Choosing N-representability conditions beyond P, Q and G: 12 electrons in 8 orbitals of thionitrous acid with its N–S–H angle at 120°

Thionitrous acid (HNOS, SMILES SN=O), with its N–S–H angle set to 120°. It lies in the xy plane. Bond lengths in Å: N–O 1.20; S–H 1.34. We keep 12 electrons in 8 localized RHF/cc-pVDZ orbitals, and freeze the other 20. Filled in the mean field: 1 = σ(S–H), 2 = sp(S), 3 = sp(N), 4 = πz(N–O), 5 = p(O), 6 = pz(S). Empty: 7 = πz*(N–O), 8 = σ*(S–H).

H = Σ h_pq E_pq + ½ Σ (pq|rs)(E_pq E_rs − δ_qr E_ps), where E_pq = a_p†a_q + b_p†b_q, and a and b annihilate up and down electrons. Our bounds are for this finite model, defined by these rounded integrals, with h_pq = h_qp, (pq|rs) = (qp|rs) = (rs|pq) and all others zero. Repulsion integrals under 8 were replaced by their mean field. All energies are in millihartree.
h11 = −4089, h22 = −4138, h33 = −4559, h44 = −4506, h55 = −4373, h66 = −3945, h77 = −4284, h88 = −3320, h12 = −242, h13 = −21, h15 = 1, h18 = −402, h23 = 25, h25 = 44, h28 = −4, h35 = 110, h38 = 23, h46 = −70, h47 = −102, h58 = −61, h67 = −157
(11|11) = 640, (11|22) = 372, (11|33) = 236, (11|44) = 188, (11|55) = 172, (11|66) = 392, (11|77) = 224, (11|88) = 552, (22|22) = 590, (22|33) = 236, (22|44) = 221, (22|55) = 209, (22|66) = 439, (22|77) = 252, (22|88) = 378, (33|33) = 807, (33|44) = 446, (33|55) = 345, (33|66) = 282, (33|77) = 544, (33|88) = 233, (44|44) = 592, (44|55) = 582, (44|66) = 249, (44|77) = 549, (44|88) = 198, (55|55) = 773, (55|66) = 224, (55|77) = 499, (55|88) = 184, (66|66) = 450, (66|77) = 286, (66|88) = 371, (77|77) = 578, (77|88) = 228, (88|88) = 536
(12|12) = 17, (16|16) = 29, (18|18) = 130, (26|26) = 71, (27|27) = 8, (28|28) = 36, (34|34) = 26, (37|37) = 60, (45|45) = 25, (46|46) = 11, (47|47) = 172, (57|57) = 15, (67|67) = 36, (68|68) = 19
(11|12) = 33, (11|13) = −10, (11|15) = 9, (11|18) = −30, (11|28) = 59, (11|47) = 34, (11|58) = −20, (11|67) = −50, (22|18) = 77, (22|28) = −17, (22|38) = 8, (22|47) = 28, (22|67) = −59, (33|18) = 33, (33|25) = −8, (33|28) = −8, (33|38) = −25, (33|46) = 39, (33|47) = 148, (33|67) = 72, (44|18) = 29, (44|25) = −9, (44|28) = −17, (44|38) = −8, (44|46) = −9, (44|47) = −63, (44|58) = 25, (44|67) = 79, (55|18) = 26, (55|25) = −10, (55|28) = −19, (55|46) = −33, (55|47) = −157, (55|58) = 42, (55|67) = 70, (66|12) = 19, (66|18) = 70, (66|28) = 10, (66|46) = 8, (66|47) = 39, (66|67) = −46, (77|18) = 36, (77|25) = −9, (77|28) = −13, (77|38) = −12, (77|46) = 12, (77|47) = 27, (77|58) = 17, (77|67) = 77, (88|12) = 16, (88|15) = 8, (88|18) = −55, (88|28) = 41, (88|38) = 8, (88|47) = 30, (88|58) = −18, (88|67) = −42
(12|18) = 14, (12|28) = 20, (15|18) = −9, (16|17) = −8, (16|26) = 23, (16|27) = −8, (16|68) = 20, (18|28) = −11, (18|67) = −10, (26|27) = −23, (26|68) = 16, (28|67) = −8, (34|36) = 9, (34|37) = 38, (36|37) = 14, (45|57) = −18, (46|47) = 41, (47|58) = −16

How cheaply can we bound the energy E of the lowest singlet to within 0.05? The variational 2-RDM (two-electron reduced density matrix) lower bound, or bootstrap, is a semidefinite program. Its unknowns are the one- and two-body moments (expectation values), and it minimizes ⟨H⟩ under conditions that the true state meets. The moments that it finds, the minimizer, need not be those of any state. They can be taken real, and averaged over spin rotations and the changes of orbitals' signs that leave H unchanged. We start with the sum rules ⟨N⟩ = 12, ⟨E_pq N⟩ = 12⟨E_pq⟩ and ⟨S²⟩ = 0, and with ⟨O†O⟩ ≥ 0 for every O that removes two electrons (the P condition), adds two (Q) or moves one (G). At each step we try further conditions, going on to larger ones, up to a limit, if none gains much. We shortlist them by their results, and from that list keep the cheapest that meets the target, or else the cheapest that gains at least three quarters as much as the best.

For orbital 1, say, α1 = a1†a1, β1 = b1†b1, α1′ = 1 − α1, n1 = E11, m1 = 2 − n1, S1 is its spin, and z1 and s1 project on zero and single occupation. A configuration lists the number of electrons in each orbital. The upper bound comes from a trial state, here the lowest singlet eigenvector, at −29410.512. Its main configurations, with their weights rounded down, are 22222200 93.8%, 22202220 4.2%, 02222202 0.85%, 22022220 0.29%, 22212210 0.21%, 11222202 0.11%. Numbers are computed in floating point unless they are called proved. Proved bounds are rounded outwards. Unproved energies and gains can be off by 1 in their last digit, as we round them so that they add up. Working uses the printed numbers, an expectation value given without working uses the unrounded moments, and a 0 may be a small number rounded.

Step 1. P, Q and G give −29411.437, which leaves a gap of 0.925. We show a few of the moments, rounded, in units of 10⁻⁵. We mostly pick ones that differ a lot from the trial state's, or that a test below depends on.
moment | meaning | trial state | minimizer
z6 | pz(S) empty | 99 | 198
m4n8 | holes in πz(N–O) times electrons in σ*(S–H) | 259 | 3965
n7n8 | electrons in πz*(N–O) times electrons in σ*(S–H) | 316 | 4588
S6·S8 | spin correlation of pz(S) and σ*(S–H) | −2 | 52
S7·S8 | spin correlation of πz*(N–O) and σ*(S–H) | 2 | −96
E76 | an electron from pz(S) to πz*(N–O) | −1864 | −1269
E76² | a pair from pz(S) to πz*(N–O) | −5422 | −7517
Against the trial state, the minimizer changes the terms of H that move no electrons by +1.33. Among the others, it saves most on moving a pair from pz(S) to πz*(N–O) (−0.75), then an electron from pz(S) to πz*(N–O) (−0.30), then a pair from pz(S) to σ*(S–H) (−0.25).
With K = n7 + n8 electrons excited, ⟨K(K − 1)⟩/⟨K⟩ would be 1 for double excitations alone. It is 1.02 in the trial state and 1.67 in the minimizer, whose excitations come in larger bunches.

Erdahl's T1 condition is ⟨O†O + OO†⟩ ≥ 0 for any sum O of products of three annihilators. The three-body terms cancel. T2 is like T1, but for products of a creator followed by two annihilators. The negative eigenvalues of the whole T1 matrix, over spin orbitals, add up to −3744 in those units, with most weight on products of the orbitals 177 (36%), 448 (34%), 477 (7%) and 277 (5%). Those of T2 add up to −33632, led by 7†48 (18%), 4†17 (15%), 8†77 (5%) and 7†47 (4%).

To find the numbered tests, we scan thousands of simple inequalities at the minimizer, and pick a few that it breaks, favouring short ones with a large estimated gain. For contrast, we sometimes add one that it meets.

(1) X = α1′ + α2′ + β7 − α8 takes integer values, so X(X − 1) ≥ 0.
⟨½X(X − 1)⟩ = ⟨α8 + α1′α2′ + α1′β7 − α1′α8 + α2′β7 − α2′α8 − β7α8⟩ = 1263 + 7 + 872 − 1001 + 113 − 136 − 1179 = −61, which is impossible. The trial state gives 35. Mixing in 61/96 ≈ 64% of the trial state would repair it, so alone it can close at most that much of the gap.

(2) W = S6·S7 − 3 S6·S8 vanishes unless pz(S) has an unpaired electron. If only orbital 7 has one too, W ≥ −¾, and if only 8 has, W ≥ −¾. If both have, W is −½ in the quartet and ½ ± ½√13 in the doublets. So, rounding down, W ≥ −(11/8) s6.
⟨(11/8) s6 + S6·S7 − 3 S6·S8⟩ = (11/8)(85) + (−65) − 3(52) ≈ −104, which is impossible. The trial state gives 98. So alone it can close at most 104/202 ≈ 51% of the gap.

T2′ extends T2 by letting each of its two squares add its own single annihilators, on any of the same orbitals, to O. Braces limit O to some orbitals. Three sets in braces give the orbitals for each of O's three factors. We can ask that a few orbitals have a positive reduced density matrix, with only the electron numbers and spins that the other orbitals can complete. Its higher moments are new unknowns, shared with any other condition on those orbitals.
A condition's cost is its number of Lagrange multipliers: one for an equation or inequality, and r(r + 1)/2 for each spin block with r rows, which makes 6304 for P, Q and G. Its least eigenvalue is that of its matrix at the current minimizer, in the moments' units, with a row for each distinct product of operators. Its gain is the rise in the bound when we add it and solve again. A density matrix has a row for each allowed state. Higher moments are chosen to make the least eigenvalue as large as possible, even where kept conditions share them.
To search for good orbitals for a type of condition, we estimate the gains of many choices, solve with up to three of the most promising, and list the best. Other candidates may just take the orbitals of a numbered test. In all we solve with 9 conditions, and list 7.
condition | cost | least eigenvalue | gain
(1) alone | 1 | – | 0.077
(2) alone | 1 | – | 0.024
T1 on {4,7}{4,7}{7,8} | 22 | −639 | 0.023
T2′ on {6,8} | 81 | −50 | 0.017
density matrix of {6,7,8} | 91 | −11 | 0.169
density matrix of {4,6,7,8} | 507 | −77 | 0.359
T2′ on {4,7,8}†{4,7}{1,4,7,8} | 1110 | −1133 | 0.067
We keep the density matrix of {4,6,7,8}, and the gap falls to 0.566.

Step 2. The unit is now 10⁻⁴.
moment | meaning | trial state | minimizer
m6 | holes in pz(S) | 29 | 44
n7n8 | electrons in πz*(N–O) times electrons in σ*(S–H) | 32 | 94
S7·S8 | spin correlation of πz*(N–O) and σ*(S–H) | 0 | −8
E76 | an electron from pz(S) to πz*(N–O) | −186 | −173
E76² | a pair from pz(S) to πz*(N–O) | −542 | −620

The negative eigenvalues of T1 add up to −63, led by 477 (35%), 377 (19%), 677 (9%) and 577 (8%). Those of T2 add up to −615, led by 7†18 (4%), 7†47 (3%), 6†37 (3%) and 3†46 (3%).

(3) An orbital that is empty or doubly occupied acts as a spin ½ (Anderson's pseudospin), which adding a pair flips. W = ¼[(n3 − 1)(n6 − 1) + (E36² + E63²)] is a product of the pseudospins of sp(N) and pz(S). It is ¼ or −¾ if neither is singly occupied, and otherwise 0. So W ≤ ¼(1 − s6).
⟨¼(1 − s6) − W⟩ = ⟨¼ m3 + ½ z6 − ¼ m3m6 − ½ E63²⟩ = ¼(69) + ½(14) − ¼(14) − ½(35) = 3.25, so it holds. The trial state gives 6.2.

(4) This tests the amplitude for moving an electron from σ(S–H) to sp(S) with the T2 operators u = b7†a1a8, v = b6†a1a2 and w = b7†a2a8, writing (u,v) for ⟨u†v + vu†⟩.
(u,u) = ⟨α1β7′α8 + α1′β7α8′⟩ = ⟨α8 + α1′β7 − α1′α8 − β7α8⟩ = 123 + 9 − 99 − 26 = 7
(v,v) = ⟨α1α2β6′ + α1′α2′β6⟩ = ⟨β6′ + α1′α2′ − α1′β6′ − α2′β6′⟩ = 22 + 1 − 1 − 0 = 22
(w,w) = ⟨α2β7′α8 + α2′β7α8′⟩ = ⟨α8 + α2′β7 − α2′α8 − β7α8⟩ = 123 + 3 − 14 − 26 = 86
(u,v) = ⟨−a8†b6†b7a2⟩ = 3
(u,w) = ⟨−a2†a1β7 + a2†a1α8⟩ = −2 + 29 = 27
(v,w) = ⟨a8†b6†b7a1⟩ = −10
For O = 3u − v − w, (O,O) = 9(7) + 22 + 86 − 6(3) − 6(27) + 2(−10) = −29, which is impossible. The trial state gives 57. So alone it can close at most 29/86 ≈ 34% of the gap.

Doublet or quartet limits O to that spin.
We solve with 11 conditions, and list 8.
condition | cost | least eigenvalue | gain
(4) alone | 1 | – | 0.019
(4) with any coefficients | 6 | −3.1 | 0.020
density matrix of {6,7,8} | 91 | 0.01 | 0.000
quartet T2 on {3,4,6,7} | 300 | −2.3 | 0.026
T2′ on {1,2,8} | 606 | −1.0 | 0.009
T2′ on {4,6,7}†{3,5}{4,6,7} | 1252 | −3.2 | 0.038
T1 on {2,3,4,5,6,7} | 2695 | −11 | 0.128
quartet T2 on {3,4,5,6,8}†{3,5,6,7,8}{4,5,6,7,8} | 2850 | −3.0 | 0.071
The last addition has cut the gain of the density matrix of {6,7,8} from 0.169 to 0.000. We keep T1 on {2,3,4,5,6,7}, and the gap falls to 0.438.

Step 3. The unit is now 10⁻⁵.
moment | meaning | trial state | minimizer
m1m5 | holes in σ(S–H) times holes in p(O) | 3 | 161
m1n7 | holes in σ(S–H) times electrons in πz*(N–O) | 217 | 525
n7n8 | electrons in πz*(N–O) times electrons in σ*(S–H) | 316 | 908
E85n8 | an electron from p(O) to σ*(S–H), times electrons in σ*(S–H) | 3 | 57
E74E85 | electrons from πz(N–O) to πz*(N–O) and from p(O) to σ*(S–H) | 3943 | 4552

The negative eigenvalues of T1 add up to −675, led by 477 (20%), 377 (11%), 577 (9%) and 677 (8%). Those of T2 add up to −5967, led by 7†18 (7%), 1†17 (3%), 8†78 (3%) and 4†18 (3%).

(5) This tests the amplitude for moving an electron from p(O) to σ*(S–H) with the T2 operators u = b5†a1a8 and v = b8†a1a8.
(u,u) = ⟨α1β5′α8 + α1′β5α8′⟩ = ⟨α1′ − α1′β5′ − α1′α8 + β5′α8⟩ = 994 − 38 − 993 + 36 = −1, which is already impossible
(v,v) = ⟨α1α8β8′ + α1′α8′β8⟩ = ⟨α8 − α1′α8 + α1′β8 − α8β8⟩ = 1219 − 993 + 984 − 1127 = 83
(u,v) = ⟨b8†b5α1′ − b8†b5α8⟩ = −5 − 29 = −34
For O = 3u + v, (O,O) = 9(−1) + 83 + 6(−34) = −130, which is impossible. The trial state gives 34. So alone it can close at most 130/164 ≈ 79% of the gap.

The Brillouin conditions are ⟨[H, E_pq]⟩ = 0, which holds in any eigenstate.
We solve with 17 conditions, and list 12. From a long list like this one we also drop some at random, but never the best of all.
condition | cost | least eigenvalue | gain
(5) alone | 1 | – | 0.003
T2 on {5,8}†{1}{8} | 13 | −13 | 0.003
Brillouin conditions | 28 | – | 0.000
density matrix of {1,2,7,8} | 507 | −5.7 | 0.066
density matrices of {1,2,3,8} and {1,2,7,8} | 1014 | −5.7 | 0.077
T1 on {1,8}{1,2,7,8}{2,3,4,5,6,7,8} | 2511 | −1.3 | 0.000
quartet T2 on {3,4,5,6,8}†{3,5,6,7,8}{4,5,6,7,8} | 2850 | −20 | 0.019
T1 on {1,2,3,5,6,7,8} | 6958 | −33 | 0.064
T1 on {1,2,4,7,8}{1,2,4,7,8}{2,3,4,5,6,7,8} | 7490 | −9.0 | 0.001
quartet T2 on {2,3,4,5,6,7,8}†{1,4,5,6,7,8}{3,4,5,6,7,8} | 10878 | −56 | 0.094
all of T1 | 15792 | −96 | 0.078
T2′ on {3,4,5,6,7,8}†{4,6,7}{3,4,5,6,7,8} | 17853 | −33 | 0.152
We keep T2′ on {3,4,5,6,7,8}†{4,6,7}{3,4,5,6,7,8}, and the gap falls to 0.286.

Step 4. The unit is now 10⁻⁴.
moment | meaning | trial state | minimizer
m1n7 | holes in σ(S–H) times electrons in πz*(N–O) | 22 | 48
m5n8 | holes in p(O) times electrons in σ*(S–H) | 5 | 18
n7n8 | electrons in πz*(N–O) times electrons in σ*(S–H) | 32 | 72
E76 | an electron from pz(S) to πz*(N–O) | −186 | −178
E81 | an electron from σ(S–H) to σ*(S–H) | −51 | −52
Against the trial state, the minimizer changes the terms of H that move no electrons by +0.583. Among the others, it saves most on moving an electron from σ(S–H) to σ*(S–H) (−0.092), then an electron from pz(S) to πz*(N–O) (−0.090), then a pair from sp(S) to πz*(N–O) (−0.088).

The negative eigenvalues of T2 add up to −420, led by 7†18 (8%), 8†78 (4%), 1†17 (4%) and 4†18 (3%).

We solve with 5 conditions, and list 3.
condition | cost | least eigenvalue | gain
density matrix of {1,2,6,8} | 507 | −0.09 | 0.102
T2′ on {1,2,5,6,7,8}†{1,6,8}{1,2,6,8} | 5919 | −2.3 | 0.048
T2′ on {1,2,6,7,8} | 10455 | −8.0 | 0.081
We keep the density matrix of {1,2,6,8}, and the gap falls to 0.184.

Step 5. The unit is now 10⁻⁵.
moment | meaning | trial state | minimizer
m2m3 | holes in sp(S) times holes in sp(N) | 3 | 118
m3n8 | holes in sp(N) times electrons in σ*(S–H) | 23 | 192
n7n8 | electrons in πz*(N–O) times electrons in σ*(S–H) | 316 | 676
E76 | an electron from pz(S) to πz*(N–O) | −1864 | −1833
E21m3 | an electron from σ(S–H) to sp(S), times holes in sp(N) | 5 | 65

The negative eigenvalues of T1 add up to −112, led by 588 (33%), 477 (27%), 188 (15%) and 288 (12%). Those of T2 add up to −2980, led by 3†24 (5%), 1†58 (4%), 2†13 (3%) and 3†27 (3%).

(6) This tests the amplitude for moving a pair from σ(S–H) to sp(S) with the T2 operators u = b2†a1a3, v = b1†a1a3, w = b1†a2a3 and x = b1†a3a8.
(u,u) = ⟨α1β2′α3 + α1′β2α3′⟩ = ⟨β2′ − α1′β2′ + α1′α3′ − β2′α3′⟩ = 56
(v,v) = ⟨α1β1′α3 + α1′β1α3′⟩ = ⟨β1′ − α1′β1′ + α1′α3′ − β1′α3′⟩ = 77
(w,w) = ⟨β1′α2α3 + β1α2′α3′⟩ = ⟨β1′ − β1′α2′ − β1′α3′ + α2′α3′⟩ = 941
(x,x) = ⟨β1′α3α8 + β1α3′α8′⟩ = ⟨α3′ − β1′α3′ + β1′α8 − α3′α8⟩ = 1255
(u,v) = ⟨−b2†b1 + b2†b1α1′ + b2†b1α3′⟩ = −41
(u,w) = ⟨−a2†b2†b1a1⟩ = −234
(u,x) = ⟨a8†b2†b1a1⟩ = 61
(v,w) = ⟨a2†a1β1′ − a2†a1α3′⟩ = 220
(v,x) = ⟨−a8†a1β1′ + a8†a1α3′⟩ = −33
(w,x) = ⟨−a8†a2β1′ + a8†a2α3′⟩ = 15
For O = 14u − 6v + 5w − x, (O,O) = 196(56) + 36(77) + 25(941) + 1255 − 168(−41) + 140(−234) − 28(61) − 60(220) + 12(−33) − 10(15) = −2798, which is impossible. The trial state gives 1597.

We solve with 9 conditions, and list 7.
condition | cost | least eigenvalue | gain
T2 on {1,2}†{3}{1,2,8} | 99 | −11 | 0.003
density matrices of {1,2,3}, {1,2,4}, {1,5,8} and {3,5,8} | 364 | −1.7 | 0.030
density matrix of {3,5,7,8} | 507 | −3.1 | 0.044
T2′ on {1,2,3,5,8}†{1,2,8}{3,5,8} | 5380 | −24 | 0.023
T2′ on {1,2,6,7,8} | 10455 | −11 | 0.016
all of T1 | 15792 | −23 | 0.020
T2 on {1,2,3,4,5,7,8}†{1,3,7,8}{1,2,3,5,6,7,8} | 47341 | −29 | 0.048
We keep the density matrix of {3,5,7,8}, and the gap falls to 0.140.

Step 6.
moment | meaning | trial state | minimizer
m1m4 | holes in σ(S–H) times holes in πz(N–O) | 179 | 259
m1n7 | holes in σ(S–H) times electrons in πz*(N–O) | 217 | 307
n7n8 | electrons in πz*(N–O) times electrons in σ*(S–H) | 316 | 460
E76 | an electron from pz(S) to πz*(N–O) | −1864 | −1837
E81² | a pair from σ(S–H) to σ*(S–H) | −18898 | −18947

The negative eigenvalues of T1 add up to −49, led by 477 (40%), 188 (24%), 288 (17%) and 178 (5%). Those of T2 add up to −1200, led by 4†18 (3%), 1†17 (3%), 1†18 (2%) and 3†47 (2%).

We solve with 4 conditions, and list 3.
condition | cost | least eigenvalue | gain
density matrix of {1,2,3,8} | 507 | −0.30 | 0.026
all of T1 | 15792 | −12 | 0.011
quartet T2 | 25200 | −14 | 0.036
We keep quartet T2, and the gap falls to 0.104.

Step 7.
moment | meaning | trial state | minimizer
m1n7 | holes in σ(S–H) times electrons in πz*(N–O) | 217 | 284
m4n8 | holes in πz(N–O) times electrons in σ*(S–H) | 259 | 329
n7n8 | electrons in πz*(N–O) times electrons in σ*(S–H) | 316 | 432
E76 | an electron from pz(S) to πz*(N–O) | −1864 | −1833
E81² | a pair from σ(S–H) to σ*(S–H) | −18898 | −18937
Against the trial state, the minimizer changes the terms of H that move no electrons by +0.336. Among the others, it saves most on moving an electron from pz(S) to πz*(N–O) (−0.072), then a pair from σ(S–H) to σ*(S–H) (−0.050), then an electron from σ(S–H) to σ*(S–H) (−0.041).

The negative eigenvalues of T1 add up to −15, led by 288 (40%), 188 (38%), 477 (13%) and 588 (2%). Those of T2 add up to −268, led by 1†18 (6%), 6†67 (4%), 6†47 (4%) and 2†18 (3%).

We solve with 5 conditions, and list 4.
condition | cost | least eigenvalue | gain
Brillouin conditions | 28 | – | 0.002
density matrix of {1,2,3,8} | 507 | −0.15 | 0.014
T2′ on {1,2,6,7,8} | 10455 | −9.7 | 0.010
all of T1 | 15792 | −3.6 | 0.004
We keep the density matrix of {1,2,3,8}, and the gap falls to 0.090.

Step 8.
moment | meaning | trial state | minimizer
m1n7 | holes in σ(S–H) times electrons in πz*(N–O) | 217 | 290
m4n8 | holes in πz(N–O) times electrons in σ*(S–H) | 259 | 331
n7n8 | electrons in πz*(N–O) times electrons in σ*(S–H) | 316 | 427
E76 | an electron from pz(S) to πz*(N–O) | −1864 | −1842
E81² | a pair from σ(S–H) to σ*(S–H) | −18898 | −18934

The negative eigenvalues of T1 add up to −9, led by 288 (47%), 188 (42%), 588 (3%) and 277 (2%). Those of T2 add up to −241, led by 1†18 (6%), 6†67 (4%), 4†47 (4%) and 6†47 (4%).

We solve with 5 conditions, and list 4.
condition | cost | least eigenvalue | gain
Brillouin conditions | 28 | – | 0.002
density matrix of {1,2,3,5} | 507 | 0 | 0.001
all of T1 | 15792 | −2.5 | 0.001
T2′ on {1,2,3,4,5,6,7,8}†{1,2,4,6,7,8}{1,2,4,6,7,8} | 53620 | −17 | 0.053
We keep T2′ on {1,2,3,4,5,6,7,8}†{1,2,4,6,7,8}{1,2,4,6,7,8}, and the gap falls to 0.037.

These eight additions cost 101396, and meet the target. Leaving out each addition in turn would lose 0.002, 0.000, 0.004, 0.013, 0.006, 0.005, 0.006 and 0.053. So quartet T2, the costliest that the target can spare, could now be dropped, which would save 25200 and leave a gap of 0.042. For comparison, P, Q and G would leave 0.597 with all of T1 at a cost of 15792, or 0.009 with all of T2′ at a cost of 164856.

For the conditions that we kept, the Lagrange multipliers write H as a constant plus terms with nonnegative expectation values (a sum-of-squares certificate, too long to print). Rounding them and the trial state, checking in exact arithmetic and rounding the result outwards proves −29410.549 ≤ E ≤ −29410.511.
Evaluating the certificate in the trial state shows where the remaining gap is, rounded so as to add up: 0.003 in Q, 0.007 in G, 0.001 in the density matrix of {4,6,7,8}, 0.002 in T2′ on {3,4,5,6,7,8}†{4,6,7}{3,4,5,6,7,8}, 0.002 in the density matrix of {1,2,6,8}, 0.002 in the density matrix of {3,5,7,8}, 0.004 in quartet T2, 0.003 in the density matrix of {1,2,3,8} and 0.013 in T2′ on {1,2,3,4,5,6,7,8}†{1,2,4,6,7,8}{1,2,4,6,7,8}. The other conditions have under 0.001 each.